Adsorbed layer on the checkerboard lattice, with a hard core, V₃, V₄ and V₅′

The infinite checkerboard lattice consists of the integer points (x, y) with x + y odd, with metric R² = x² + y². Only symmetries that also keep the grid of points with x and y both even count. Each site has an occupation n = 0 or 1, and H = Σ V nᵢnⱼ, counting each pair once, with couplings labelled by symmetry class. No two particles may form a pair of class 1, 2 or 2′. The particles model adatoms on the bridge sites of an fcc(100) face, ignoring any lower symmetry of the substrate.

class | R² | example | pairs per site
1 | 2 | (1,0) to (0,1) | 2
2 | 4 | (−1,0) to (1,0) | 1
2′ | 4 | (0,1) to (2,1) | 1
3 | 8 | (−1,0) to (1,2) | 2
4 | 10 | (3,0) to (0,1) | 4
5′ | 16 | (0,1) to (4,1) | 1

Bound the least energy per site E₀ at each coverage θ from 0 to close packing, for (V₃, V₄, V₅′) = (6, 3, 2), (4, 3, 2), (20, 15, 8), (20, 16, 7), (12, 7, 3), (3, 2, 1), (4, 1, −2), (6, 5, 3) and (10, 11, 9).

With spatial averages θ = ⟨n⟩ and P = ⟨nᵢnⱼ⟩, the energy per site is E = 2V₃P₃ + 4V₄P₄ + V₅′P₅′. An inequality that holds in every state of a small cluster can be averaged over all the cluster's symmetry images. That makes it a linear constraint on these moments in any configuration, periodic or not. Below, a, b, c, … are the values on a cluster's sites, in order, and brackets give the classes of their pairs. Coexisting domains of two structures attain the chord between their points (θ, E). Kanamori's method proves a chord to be E₀ by writing E minus the chord as a sum of nonnegative terms.

For (6, 3, 2), E = 12P₃ + 12P₄ + 2P₅′. A search of periodic cells suggests these structures, with moments (θ, P₃, P₄, P₅′):
I: the empty lattice; (0, 0, 0, 0); E = 0
II: particles only where 2x + y ≡ 0 mod 8 (8-site cell); (1/8, 0, 0, 0); E = 0
III: particles only where 2x − y ≡ 0 mod 5 (10-site √5×√5 cell); (1/5, 0, 1/10, 0); E = 6/5
IV: particles only where 3x + y ≡ 1 mod 8 (8-site cell); (1/4, 1/8, 1/8, 0); E = 3

Chord I–II is exact, as E = 12P₃ + 12P₄ + 2P₅′ ≥ 0.
On the 8-site cluster a (0,−1), b (−1,0), c (1,0), d (−2,1), e (0,1), f (2,1), g (−1,2), k (1,2) [ab, ac, ae, bc, bd, be, bg, ce, cf, ck, de, dg, ef, eg, ek, fk, gk excluded; ad, af, bk, cg in class 3; ag, ak, bf, cd, dk, fg in 4; df in 5′], the integer N = a+b+c+d+e+f+g+k has ⟨N⟩ = 8θ and ⟨N²⟩ = 8θ + 8P₃ + 12P₄ + 2P₅′, so (N−1)(N−2) ≥ 0 gives L₁ = 1 − 8θ + 4P₃ + 6P₄ + P₅′ ≥ 0.
Chord II–III is exact, as E − (16θ − 2) = 2L₁ + 4P₃ ≥ 0.
On the 6-site cluster a (0,−1), b (−1,0), c (1,0), d (0,1), e (2,1), f (1,2) [ab, ac, ad, bc, bd, cd, ce, cf, de, df, ef excluded; ae, bf in 3; af, be in 4], N = a+b+c+d+e+f has ⟨N⟩ = 6θ and ⟨N²⟩ = 6θ + 4P₃ + 4P₄, so (N−1)(N−2) ≥ 0 gives L₂ = 1 − 6θ + 2P₃ + 2P₄ ≥ 0.
Chord III–IV is exact, as E − (36θ − 6) = 6L₂ + 2P₅′ ≥ 0.
On (0,−1), (−2,1), (2,1) [ab, ac in 3; bc in 5′], (b+c−a)(b+c−a−1) ≥ 0 gives L₃ = θ − 2P₃ + P₅′ ≥ 0.
On a (1,0), b (0,1), c (4,1), d (1,2) [ab, ad, bd excluded; ac, cd in 4; bc in 5′], N = a+b−c+d has ⟨N⟩ = 2θ and ⟨N²⟩ = 4θ − 4P₄ − 2P₅′, so N(N−1) ≥ 0 gives L₄ = θ − 2P₄ − P₅′ ≥ 0.
Also 1/4 − θ = (1/4)L₂ + (1/4)L₃ + (1/4)L₄, so IV is close-packed.

So at chemical potential μ the ground state has θ = 1/8 for 0 < μ < 16 and θ = 1/5 for 16 < μ < 36. A linear program at fixed θ also bounds E₀, starting from the range that the one-site moment leaves each term alone (Fréchet's inequalities). The table gives its bound at the θ of II, III and IV as larger clusters are admitted, and the worst gap there, relative to |E| = 3 of IV.

θ | 1/8 | 1/5 | 1/4 | gap
each term alone (Fréchet) | 0 | 0 | 0 | 100%
plus L on ≤ 3 sites | 0 | 0 | 0 | 100%
plus L on ≤ 4 sites | 0 | 0 | 0 | 100%
plus L on ≤ 6 sites | 0 | 6/5 | 3 | 0
plus L on ≤ 8 sites | 0 | 6/5 | 3 | 0

For (4, 3, 2), E = 8P₃ + 12P₄ + 2P₅′. The candidates are:
I: θ = 0, E = 0
II: θ = 1/8, E = 0
III: θ = 1/5, E = 6/5
V: particles only at (1,0), with periods (2,2), (2,−2) (4-site √2×√2 cell); (1/4, 1/4, 0, 1/4); E = 5/2

Chord I–II is exact, as E = 8P₃ + 12P₄ + 2P₅′ ≥ 0.
Chord II–III is exact, as E − (16θ − 2) = 2L₁ ≥ 0.
On a (−1,0), b (1,0), c (−2,1), d (0,1), e (2,1), f (−1,2), g (1,2) [ab, ac, ad, af, bd, be, bg, cd, cf, de, df, dg, eg, fg excluded; ag, bf in 3; ae, bc, cg, ef in 4; ce in 5′], N = a+b+c+d+e+f+g has ⟨N⟩ = 7θ and ⟨N²⟩ = 7θ + 4P₃ + 8P₄ + 2P₅′, so (N−1)(N−2) ≥ 0 gives L₅ = 1 − 7θ + 2P₃ + 4P₄ + P₅′ ≥ 0.
Chord III–V is exact, as E − (26θ − 4) = 2L₂ + 2L₅ ≥ 0.
So θ = 1/8 for 0 < μ < 16 and θ = 1/5 for 16 < μ < 26.

For (20, 15, 8), E = 40P₃ + 60P₄ + 8P₅′. The candidates are:
I: θ = 0, E = 0
II: θ = 1/8, E = 0
VI: particles only where 3x − y ≡ 1 mod 12 (12-site cell); (1/6, 0, 1/24, 1/12); E = 19/6
VII: particles only where 4x + y ≡ 0, 6, 15 mod 16 (16-site cell); (3/16, 1/16, 1/32, 1/16); E = 39/8
III: θ = 1/5, E = 6
V: θ = 1/4, E = 12

Chord I–II is exact, as E = 40P₃ + 60P₄ + 8P₅′ ≥ 0.
On a (1,−2), b (0,−1), c (2,−1), d (−1,0), e (1,0), f (−2,1), g (0,1), k (2,1), l (−1,2), m (1,2), add these lines, whose means follow the arrows:
  −(b + c + d + e + g + k + l + m) → −8θ
  bk + cg + dm + el → 4P₃
  ak + bl + bm + cd + cm + dk + fm + kl → 8P₄
  cl − af → 0, in a further class 6, with R² = 18
Over 43 allowed states the least sum is −1, so L₆ = 1 − 8θ + 4P₃ + 8P₄ ≥ 0.
Chord II–VI is exact, as E − (76θ − 19/2) = 8L₁ + (3/2)L₆ + 2P₃ ≥ 0.
On a (0,−1), b (2,−1), c (−1,0), d (1,0), e (0,1), f (2,1), g (1,2) [ab, ac, ad, ae, bd, bf, cd, ce, de, df, dg, ef, eg, fg excluded; af, be, cg in 3; ag, bc, bg, cf in 4], N = a+b+c+d+e+f+g has ⟨N⟩ = 7θ and ⟨N²⟩ = 7θ + 6P₃ + 8P₄, so (N−1)(N−2) ≥ 0 gives L₇ = 1 − 7θ + 3P₃ + 4P₄ ≥ 0.
Chord VI–VII is exact, as E − (82θ − 21/2) = 8L₁ + (1/2)L₆ + 2L₇ ≥ 0.
Chord VII–III is exact, as E − (90θ − 12) = 6L₁ + 2L₅ + 4L₇ ≥ 0.
Chord III–V is exact, as E − (120θ − 18) = 6L₂ + 8L₅ + 4L₇ ≥ 0.
So θ = 1/8 for 0 < μ < 76, θ = 1/6 for 76 < μ < 82, θ = 3/16 for 82 < μ < 90 and θ = 1/5 for 90 < μ < 120.

For (20, 16, 7), E = 40P₃ + 64P₄ + 7P₅′. The candidates are:
I: θ = 0, E = 0
II: θ = 1/8, E = 0
VI: θ = 1/6, E = 13/4
VII: θ = 3/16, E = 79/16
V: θ = 1/4, E = 47/4

Chord I–II is exact, as E = 40P₃ + 64P₄ + 7P₅′ ≥ 0.
Chord II–VI is exact, as E − (78θ − 39/4) = 7L₁ + (11/4)L₆ + P₃ ≥ 0.
Chord VI–VII is exact, as E − (81θ − 41/4) = 7L₁ + (9/4)L₆ + L₇ ≥ 0.
Chord VII–V is exact, as E − (109θ − 31/2) = 7L₅ + (1/2)L₆ + 8L₇ ≥ 0.
So θ = 1/8 for 0 < μ < 78, θ = 1/6 for 78 < μ < 81 and θ = 3/16 for 81 < μ < 109.

For (12, 7, 3), E = 24P₃ + 28P₄ + 3P₅′. The candidates are:
I: θ = 0, E = 0
II: θ = 1/8, E = 0
VI: θ = 1/6, E = 17/12
III: θ = 1/5, E = 14/5
IV: θ = 1/4, E = 13/2

Chord I–II is exact, as E = 24P₃ + 28P₄ + 3P₅′ ≥ 0.
Chord II–VI is exact, as E − (34θ − 17/4) = 3L₁ + (5/4)L₆ + 7P₃ ≥ 0.
Chord VI–III is exact, as E − ((83/2)θ − 11/2) = (11/2)L₁ + (5/2)L₄ + 2P₃ ≥ 0.
Chord III–IV is exact, as E − (74θ − 12) = 10L₂ + 2L₅ + P₅′ ≥ 0.
So θ = 1/8 for 0 < μ < 34, θ = 1/6 for 34 < μ < 83/2 and θ = 1/5 for 83/2 < μ < 74.

For (3, 2, 1), E = 6P₃ + 8P₄ + P₅′. The candidates are:
I: θ = 0, E = 0
II: θ = 1/8, E = 0
VI: θ = 1/6, E = 5/12
III: θ = 1/5, E = 4/5
V: θ = 1/4, E = 7/4

Chord I–II is exact, as E = 6P₃ + 8P₄ + P₅′ ≥ 0.
Chord II–VI is exact, as E − (10θ − 5/4) = L₁ + (1/4)L₆ + P₃ ≥ 0.
Chord VI–III is exact, as E − ((23/2)θ − 3/2) = (3/2)L₁ + (1/2)L₄ ≥ 0.
Chord III–V is exact, as E − (19θ − 3) = 2L₂ + L₅ ≥ 0.
So θ = 1/8 for 0 < μ < 10, θ = 1/6 for 10 < μ < 23/2 and θ = 1/5 for 23/2 < μ < 19.

For (4, 1, −2), E = 8P₃ + 4P₄ − 2P₅′. The candidates are:
I: θ = 0, E = 0
VIII: particles only at (0,1), with periods (4,0), (0,4) (8-site 2×2 cell); (1/8, 0, 0, 1/8); E = −1/4
VI: θ = 1/6, E = 0
III: θ = 1/5, E = 2/5
V: θ = 1/4, E = 3/2

Chord I–VIII is exact, as E + 2θ = 2L₄ + 8P₃ + 8P₄ ≥ 0.
Chord VIII–VI is exact, as E − (6θ − 1) = 2L₄ + L₆ + 4P₃ ≥ 0.
Chord VI–III is exact, as E − (12θ − 2) = 2L₄ + 2L₇ + 2P₃ ≥ 0.
Chord III–V is exact, as E − (22θ − 4) = 4L₂ + 2L₄ ≥ 0.
So θ = 1/8 for −2 < μ < 6, θ = 1/6 for 6 < μ < 12 and θ = 1/5 for 12 < μ < 22. At θ = 1/4 the linear program's bound, with Fréchet's inequalities always kept, drops from 3/2 to 1/2 without L₄. No other single L matters there.

For (6, 5, 3), E = 12P₃ + 20P₄ + 3P₅′. The candidates are:
I: θ = 0, E = 0
II: θ = 1/8, E = 0
IX: particles only where 2x + y ≡ 1 mod 6 (6-site cell); (1/6, 1/12, 0, 0); E = 1
VII: θ = 3/16, E = 25/16
V: θ = 1/4, E = 15/4

Chord I–II is exact, as E = 12P₃ + 20P₄ + 3P₅′ ≥ 0.
Chord II–IX is exact, as E − (24θ − 3) = 3L₁ + 2P₄ ≥ 0.
Chord IX–VII is exact, as E − (27θ − 7/2) = 2L₁ + L₅ + (1/2)L₆ ≥ 0.
Chord VII–V is exact, as E − (35θ − 5) = 3L₅ + 2L₇ ≥ 0.
So θ = 1/8 for 0 < μ < 24, θ = 1/6 for 24 < μ < 27 and θ = 3/16 for 27 < μ < 35.

For (10, 11, 9), E = 20P₃ + 44P₄ + 9P₅′. The candidates are:
I: θ = 0, E = 0
II: θ = 1/8, E = 0
IX: θ = 1/6, E = 5/3
V: θ = 1/4, E = 29/4

Chord I–II is exact, as E = 20P₃ + 44P₄ + 9P₅′ ≥ 0.
Chord II–IX is exact, as E − (40θ − 5) = 5L₁ + 14P₄ + 4P₅′ ≥ 0.
Chord IX–V is exact, as E − (67θ − 19/2) = 9L₅ + (1/2)L₆ + 4P₄ ≥ 0.
So θ = 1/8 for 0 < μ < 40 and θ = 1/6 for 40 < μ < 67.

The searches whose results were kept took 0.2 s, with candidate clusters and inequalities already listed.